Ranking six arrangements of two electrons on charges 3/2, 1/2, 3/2, 3/2 and 3/2 at R = 1.5 bohr

Two electrons (three for doublets and quartets) move in the continuum around fixed charges Z = 3/2, 3/2, 3/2, 3/2 and 1/2. In atomic units Ĥ is the sum of h = −∇²/2 − ΣZ/r for each electron and the Coulomb energies among the electrons and among the centres. With R = 1.5, the shapes are:
(a) X(1) and X(2) are the poles of a trigonal bipyramid with every edge R, and X(3), X(4) and X(5) go round its equator, with charges (3/2, 1/2, 3/2, 3/2, 3/2) (C3v)
(b) X(1) and X(2) are the poles of a trigonal bipyramid with every edge R, and X(3), X(4) and X(5) go round its equator, with charges (3/2, 3/2, 3/2, 3/2, 1/2) (C2v, with X(1) at (0, 1.22, 0.13))
(c) X(2), X(3), X(4) and X(5) go round a square, at a distance R from X(1) at its centre, with charges (1/2, 3/2, 3/2, 3/2, 3/2) (D4h, in the xy plane, with X(2) at (1.50, 0, 0))
(d) X(2), X(3), X(4) and X(5) go round a square, at a distance R from X(1) at its centre, with charges (3/2, 3/2, 3/2, 3/2, 1/2) (C2v, in the yz plane)
(e) X(2), X(3), X(4) and X(5) form a regular tetrahedron, at a distance R from X(1) at its centre, with charges (1/2, 3/2, 3/2, 3/2, 3/2) (Td)
(f) X(2), X(3), X(4) and X(5) form a regular tetrahedron, at a distance R from X(1) at its centre, with charges (3/2, 3/2, 3/2, 3/2, 1/2) (C3v)
How are their lowest singlets, triplets, doublets and quartets ordered?

Bounds are rounded outwards (lower ones down, upper ones up). Widths come from the printed bounds.

Each shape's own Coulomb energy, and certified bounds on its lowest one-electron levels, are:

shape | centres' energy | lower bounds on the levels of h
(a) | 3·(3/4)/1.5 + 6·(9/4)/1.5 + (3/4)/2.449 ≈ 10.806 | 1a₁ −5.167, 2a₁ −3.736, 1e −3.731
(b) | 4·(3/4)/1.5 + 5·(9/4)/1.5 + (9/4)/2.449 ≈ 10.419 | 1a₁ −4.996, 1b₂ −3.876, 1b₁ −3.692
(c) | 4·(3/4)/1.5 + 4·(9/4)/2.121 + 2·(9/4)/3 ≈ 7.743 | 1a₁g −3.901, 1eu −3.302, 1b₁g −2.840
(d) | (3/4)/1.5 + 3·(9/4)/1.5 + 2·(3/4)/2.1213 + 2·(9/4)/2.1213 + (3/4)/3 + (9/4)/3 ≈ 8.828 | 1a₁ −4.522, 1b₂ −3.531, 2a₁ −3.389
(e) | 4·(3/4)/1.5 + 6·(9/4)/2.4495 ≈ 7.511 | 1a₁ −3.843, 1t₂ −3.142, 2a₁ −2.172
(f) | (3/4)/1.5 + 3·(9/4)/1.5 + 3·(3/4)/2.4495 + 3·(9/4)/2.4495 ≈ 8.674 | 1a₁ −4.491, 1e −3.410, 2a₁ −2.971

The electrons' repulsion is positive, so filling those levels gives a lower bound, called bare. Bazley's bound restores part of the repulsion, by the Cauchy–Schwarz inequality 1/r₁₂ ≥ (Q r₁₂ Q)⁻¹ on a set Q of orbital pairs. Correlated Gaussians give the upper bound. If that lies below Bazley's bound ρ on the next level of the same symmetry (or a later one, if several are treated together), their residual, weighted by the inverse kinetic energy, gives a third lower bound (Temple and Lehmann). The lowest singlet has no node and so is totally symmetric, while for other spins the lower bounds are taken over every symmetry and Gaussians are tried in the likeliest. The leading configurations' weights are uncertified. Energies below include the centres' own, unrounded. Each enclosure's width is divided by the difference between the table's highest and lowest upper bounds, and braces group chains of overlapping enclosures.

singlet | lowest found | bare | Bazley | best enclosure | width
(a) | ¹A₁ (1a₁)² 98% | 0.472 | 1.347 | [1.3893679, 1.3894408] | 0.0081%
(b) | ¹A₁ (1a₁)² 97% | 0.426 | 1.281 | [1.3189620, 1.3189788] | 0.0019%
(c) | ¹A₁g (1a₁g)² 95% | −0.060 | 0.571 | [0.5882122, 0.5882432] | 0.0034%
(d) | ¹A₁ (1a₁)² 95% | −0.216 | 0.626 | [0.665191, 0.665294] | 0.011%
(e) | ¹A₁ (1a₁)² 96% | −0.175 | 0.464 | [0.4841338, 0.4842083] | 0.0082%
(f) | ¹A₁ (1a₁)² 95% | −0.308 | 0.530 | [0.5790368, 0.5791060] | 0.0076%

So (e) < (f) < (c) < (d) < (b) < (a), with (e) the lowest of these by at least 0.0948285. Of 15 comparisons with the upper bounds, the bare bounds settle 0, Bazley's 14 and the best 15. Without the centres' energy the order is (a) < (b) < (d) < (f) < (c) < (e).

triplet | lowest found | bare | Bazley | best enclosure | width
(a) | ³A₁ 1a₁ 2a₁ 99% | 1.903 | 2.520 | [2.538306, 2.538555] | 0.016%
(b) | ³B₂ 1a₁ 1b₂ 99% | 1.546 | 2.127 | [2.1423834, 2.1423969] | 0.00088%
(c) | ³Eu 1a₁g 1eu 99% | 0.539 | 0.994 | [0.9994107, 0.9994260] | 0.00099%
(d) | ³B₂ 1a₁ 1b₂ 98% | 0.775 | 1.312 | [1.3246104, 1.3246802] | 0.0045%
(e) | ³T₂ 1a₁ 1t₂ 99% | 0.526 | 0.990 | [1.0015330, 1.0015789] | 0.0030%
(f) | ³E 1a₁ 1e 99% | 0.773 | 1.313 | [1.332364, 1.332563] | 0.013%

So (c) < (e) < (d) < (f) < (b) < (a), with (c) the lowest of these by at least 0.0021070. Of 15 comparisons with the upper bounds, the bare bounds settle 8, Bazley's 13 and the best 15. Without the centres' energy the order is (b) < (a) < (d) < (f) < (c) < (e).

doublet | lowest found | bare | Bazley | best enclosure | width
(a) | ²A₁ | −3.264 | −1.071 | [−1.039, −0.9830] | 7.7%
(b) | ²B₂ | −3.450 | −1.333 | [−1.26892, −1.26162] | 1.0%
(c) | ²Eu | −3.362 | −1.717 | [−1.6967, −1.6782] | 2.5%
(d) | ²B₂ | −3.747 | −1.770 | [−1.7482, −1.7091] | 5.4%
(e) | ²T₂ | −3.317 | −1.693 | [−1.6789, −1.6474] | 4.3%
(f) | ²E | −3.718 | −1.754 | [−1.7379, −1.6703] | 9.3%

So {(d), (f), (c), (e)} < (b) < (a). Within braces, (d) lies below (c) and (e). Of 15 comparisons with the upper bounds, the bare bounds settle 0, Bazley's 10 and the best 11. Without the centres' energy the order is (a) < (b) < (d) < (f) < (c) < (e).

quartet | lowest found | bare | Bazley | best enclosure | width
(a) | ⁴E | −1.828 | −0.004 | [−0.0022, 0.0450] | 3.3%
(b) | ⁴A₂ | −2.146 | −0.361 | [−0.32955, −0.32475] | 0.34%
(c) | ⁴A₂g | −2.763 | −1.390 | [−1.374739, −1.373837] | 0.064%
(d) | ⁴B₂ | −2.614 | −1.044 | [−1.044, −1.0176] | 1.9%
(e) | ⁴T₁ | −2.616 | −1.274 | [−1.25325, −1.24681] | 0.45%
(f) | ⁴A₂ | −2.637 | −1.122 | [−1.08961, −1.08245] | 0.50%

So (c) < (e) < (f) < (d) < (b) < (a), with (c) the lowest of these by at least 0.120587. Of 15 comparisons with the upper bounds, the bare bounds settle 0, Bazley's 15 and the best 15. Without the centres' energy the order is (a) < (b) < (d) < (f) < (c) < (e).